Casimir inequalities for the spin-½ Heisenberg J₁–J₂ chain

Each site n ∈ ℤ has a spin Sₙ of length ½ (ħ = 1), and

H = Σₙ [2 Sₙ·Sₙ₊₁ + Sₙ·Sₙ₊₂].

Bound the ground-state energy per site, e, in exact rationals by adding angular momenta.

Averaged over n, let x = ⟨Sₙ·Sₙ₊₁⟩ and y = ⟨Sₙ·Sₙ₊₂⟩, so that e = 2x + y. A block here is two groups of spins, with one coupling inside each and one between them. The pairs in a group of total length A add up to [A(A + 1) − Σs(s + 1)]/2, and groups of lengths A ≥ B have a scalar product in [−B(A + 1), AB]. A block's lowest level is a linear inequality on the means, and a linear program combines these.

Single bonds give x ≥ −3/4 and y ≥ −3/4, so e ≥ −3/2 − 3/4 = −9/4 = −2.25.

Blocks of three spins:
- (S₁ + S₂ + S₃)² ≥ 3/4 (spin ½ or more) puts its three pairs' sum at or above (3/4 − 3×3/4)/2, so 2x + y ≥ −3/4 (the last optimum had −9/4).
Then e = (2x + y) ≥ −3/4 = −0.75. An optimal point is x = −1/8, y = −1/2.

From above, take products of blocks in which two groups at full length are coupled to their least total spin. The projection theorem gives the moments, and a bond between blocks has their product. Periods of 1, 2, 3, 4 and 6 sites were searched.
- Single spins, repeated every two sites: point S₁ up and S₂ down. Then x = −1/4 and y = 1/4, so e ≤ −1/4 = −0.25.
- Pairs, repeated every two sites: couple S₁ with S₂ to a singlet, so that ⟨S₁·S₂⟩ = −3/4. Then x = (−3/4 + 0)/2 = −3/8 and y = 0, so e ≤ −3/4 = −0.75.

The bounds meet: e = −3/4 exactly, and the last trial state is a ground state. Every ground state has 2x + y = −3/4.

With coupling J on the y bonds, e = 2x + Jy. Other blocks then matter too:
- S₂·(S₁ + S₃) ≥ −½×(1 + 1), so x ≥ −1/2.
- S₃·(S₁ + S₅) ≥ −½×(1 + 1), so y ≥ −1/2.

J | optimal x, y | e ≥
0 to 1 | −1/2, 1/4 | −1 + (1/4)J
1 to 8 | −1/8, −1/2 | −1/4 − (1/2)J